The best order of 4 unequal ions in a linear harmonic trap

4 classical particles move on the x axis: 1 of kind A (charge q = 3, trap energy 0.5x²), 1 of kind B (charge q = 4, trap energy 0.5x²), 1 of kind C (charge q = 6, trap energy 0.5x²) and 1 of kind D (charge q = 9, trap energy 0.5x²). A pair at distance r adds qq′/r. Find the order in the ground state, and enclose its energy E₀.

Bounds, including the cost of other orders, are rounded outwards (lower ones down, upper ones up), and the closest rival's energy down and its slack up. Percentages come from the printed bounds.

Clusters first. Write each trap energy as kx²/2. The k total 4, so Lagrange's identity bounds the trap energy below by Σ_pairs kk′r²/8, and each pair can be minimized alone.
pair | number | energy | best r | minimum
AB | 1 | (1/8)r² + 12/r | 3.634 | 4.9529
AC | 1 | (1/8)r² + 18/r | 4.16 | 6.4901
AD | 1 | (1/8)r² + 27/r | 4.762 | 8.5045
BC | 1 | (1/8)r² + 24/r | 4.579 | 7.8622
BD | 1 | (1/8)r² + 36/r | 5.241 | 10.3024
CD | 1 | (1/8)r² + 54/r | 6 | 13.5000
So E₀ ≥ 51.61. The sum of a triple's three such pair energies has the minimum (certified as below) BAC 20.666 (×1), BAD 25.073 (×1), CAD 29.619 (×1), CBD 33.587 (×1). Each pair lies in 2 triples, and dividing the total by 2 gives E₀ ≥ 54.47.

In a fixed order each pair energy is convex in x′ − x, so it lies above its tangent at trial positions, a constant force qq′/r². The particles then decouple. With G the net force on one from the others, minimizing kx²/2 − Gx gives E ≥ E_trial − Σ (kx − G)²/(2k) for that whole order. Take CBAD at −4.14, −1.16, 0.97, 4.33. For each later particle, a row gives the distance, the pair energy and the force on that particle.
C₁ | 2.98, 8.0537, 2.7026 | 5.11, 3.5225, 0.6893 | 8.47, 6.3754, 0.7527
B₂ | 2.13, 5.6338, 2.645 | 5.49, 6.5574, 1.1944
A₃ | 3.36, 8.0357, 2.3916
particle | G | kx | slack
C₁ | −4.1446 | −4.14 | 1.1×10⁻⁵
B₂ | −1.1368 | −1.16 | 0.00027
A₃ | 0.9427 | 0.97 | 0.00037
D₄ | 4.3387 | 4.33 | 3.8×10⁻⁵
The rows' pair energies sum to 17.9516 + 12.1912 + 8.0357, and the trap adds 19.0875. The minimum for CBAD is therefore in [57.2653, 57.2661].

trial for CBAD | lower | upper | gap/E₀
equal spacing 2.8 from −4.2, matched to the equilibrium | 52.1 | 58.2 | 11%
equilibrium rounded to 0.1 | 57.13 | 57.29 | 0.28%
equilibrium rounded to 0.01 | 57.26534 | 57.26604 | 0.0012%
equilibrium rounded to 0.001 | 57.2659435 | 57.2659482 | 8.2×10⁻⁶%
Measured from the final upper bound, the cluster bounds leave 9.9% and 4.9%.

The closest rival, CABD, taken at −4, −1.2, 0.9, 4.4, has the unbalanced forces −0.061, −0.086, −0.118, 0.165, so it can't go below its energy less its slack, 57.381 − 0.027 = 57.354. Certifying all 12 orders (up to reflection) at their equilibria, in interval arithmetic, took 0.02 s.
rank | order | spacings | E, at least
1 | CBAD | 2.98, 2.12, 3.37 | 57.2659471
2 | CABD | 2.80, 2.11, 3.56 | 57.373
3 | BCAD | 2.74, 2.45, 3.38 | 59.78
4 | BACD | 2.29, 2.37, 3.92 | 60.38
5 | ACBD | 2.38, 2.66, 3.56 | 61.33
6 | ABCD | 2.12, 2.59, 3.91 | 61.88
7 | BDAC | 3.09, 2.82, 2.81 | 63.01
8 | BADC | 2.29, 2.75, 3.69 | 63.56
9 | ADBC | 2.70, 3.07, 2.97 | 64.34
10 | ABDC | 2.10, 2.98, 3.68 | 65.15
11 | ADCB | 2.68, 3.45, 2.69 | 67.23
12 | ACDB | 2.35, 3.43, 3.05 | 67.43
The first equilibrium's energy is at most 57.2659472. So 57.2659471 ≤ E₀ ≤ 57.2659472, and the ground state is CBAD. Any inequivalent order costs at least 0.10 more, about 0.17% of E₀.